30 particles with the Coulomb repulsion 1/r in a periodic 2D cell

30 identical classical particles lie in a periodic cell of area 30, which is a rhombus with cos γ = 1/4. They and their images interact by v(r) = 1/r, in a uniform neutralizing background. Enclose e₀, the least value of the energy per particle e.

Bounds, including those on the frustration, are rounded outwards (lower ones down, upper ones up) after allowing for numerical error, which can move even a round value. Gaps come from the printed bounds.

The edges are 5.566, 5.566, and the wave exp(2πik·x) with indices (n₁ n₂) has k² = q/58.095, where q = 2n₁² + 2n₂² − n₁n₂. Take Ewald's split v = s + w with s = erfc(√π r)/r, and let a hat denote the Fourier transform. Then e = b + ½ Σ s(r) + ½ Σ m ŵ(k). The first sum is over a particle's partners and images, averaged over particles, and the second over k ≠ 0, with m = |Σ exp(2πik·x)|²/900. The constant is b = [−ŝ(0) − w(0)]/2 = −2. Both sums are nonnegative, so e₀ ≥ −2.0001.

A Bravais lattice fits if its reciprocal basis has integer indices with determinant ±30. The best found are:
basis | q | first three r (partners) | ½ Σ s | ½ Σ m ŵ | e, at most
(4 −3) (2 6) | 62, 68 | 1.033 (2), 1.082 (2), 1.113 (2) | 0.02022 | 0.02022 | −1.95956
(1 −5) (6 0) | 57, 72 | 0.991 (2), 1.113 (2), 1.136 (2) | 0.021762 | 0.021762 | −1.95647
(3 5) (6 0) | 53, 72 | 0.955 (2), 1.113 (2), 1.195 (2) | 0.02447 | 0.02447 | −1.95106
(5 0) (1 −6) | 50, 80 | 0.928 (2), 1.173 (4), 1.76 (4) | 0.0272 | 0.0272 | −1.9456
None of 304 numerical descents beats the first.

Following Delsarte and Yudin, move a function g(x) = Σ g_k cos(2πk·x)/30 from the first sum to the second. Both stay nonnegative if g lies below s summed over images and g_k ≥ −ŵ(k), and the bound rises by [g₀ − g(0)]/2. Linear programs find g, and Taylor bounds on boxes prove the inequality. Gaps are relative to the 0.0404 between b and the upper bound. Unused waves have g_k = 0, so their ½ Σ m ŵ is dropped, which is listed for the best trial on the same scale. The relaxed (dual) optimum can give an unused wave an impossible m ≤ −0.002, and the first with k² < 5.5 is named.
q up to | waves | lower bound | gap | dropped | violated | seconds
18 | 30 | −1.9975 | 94% | 50% | m(2 −2) = −0.83 | 0.1
38 | 66 | −1.9820 | 56% | 50% | m(3 −3) = −0.23 | 0.3
62 | 102 | −1.9793 | 49% | 27% | m(6 −2) = −0.037 | 0.5
128 | 218 | −1.96049 | 2.3% | under 0.1% | m(8 −1) = −0.35 | 0.7 (second of two passes)
192 | 320 | −1.96004 | 1.2% | under 0.1% | m(9 7) = −0.039 | 1.1
288 | 476 | −1.96002 | 1.1% | under 0.1% | m(11 −3) = −0.038 | 2.2
So −1.96002 ≤ e₀ ≤ −1.95956.

Some waves of the best certificate, with m averaged over those related by symmetry (uncertified; 0 means zero within the solvers' tolerance):
indices | number | q | k | ŵ | ŵ + g_k | m, relaxed | m, trial
(1 0) | 4 | 2 | 0.186 | 3.46 | 3.49 | 0 | 0
(1 1) | 2 | 3 | 0.227 | 2.50 | 2.52 | 0 | 0
(1 −1) | 2 | 5 | 0.293 | 1.58 | 1.59 | 0 | 0
(4 −2) | 4 | 48 | 0.909 | 0.0250 | 0.00699 | 0 | 0
(4 4) | 2 | 48 | 0.909 | 0.0250 | 0.00697 | 0 | 0
(5 2) | 4 | 48 | 0.909 | 0.0250 | 0.00708 | 0 | 0
(5 0) | 4 | 50 | 0.928 | 0.0216 | 0.00530 | 0 | 0
(5 3) | 4 | 53 | 0.955 | 0.0174 | 0.0024 | 0 | 0
(5 −1) | 4 | 57 | 0.991 | 0.0132 | 0.00090 | 0 | 0
(4 −3) | 4 | 62 | 1.033 | 0.00930 | 0 | 0.20 | 0.50
(5 4) | 4 | 62 | 1.033 | 0.00930 | 0 | 0.22 | 0
(5 −2) | 4 | 68 | 1.082 | 0.00618 | 0 | 0.30 | 0
(6 1) | 4 | 68 | 1.082 | 0.00618 | 0 | 0.15 | 0
(6 2) | 4 | 68 | 1.082 | 0.00618 | 0 | 0.26 | 0.50
(6 0) | 4 | 72 | 1.113 | 0.00473 | 0 | 0.16 | 0
(6 3) | 4 | 72 | 1.113 | 0.00473 | 0 | 0.18 | 0.50
(5 5) | 2 | 75 | 1.136 | 0.00387 | 0 | 0.073 | 0
(4 −4) | 2 | 80 | 1.173 | 0.00278 | 0 | 0.023 | 0
(6 −1) | 4 | 80 | 1.173 | 0.00278 | 0.00087 | 0 | 0
(6 4) | 4 | 80 | 1.173 | 0.00278 | 0.00041 | 0 | 0
(10 0) | 4 | 200 | 1.855 | 1.78×10⁻⁶ | 2.1×10⁻⁵ | 0 | 0.50
Over all waves, and from unrounded values, the trial's ½ Σ (ŵ + g_k) m is 7% of the gap, with 5% from (10 0), and its pairs' s − g is the rest.

The infinite triangular crystal has e = −1.960516. This cell provably frustrates it, by between 0.00049 and 0.00096 per particle.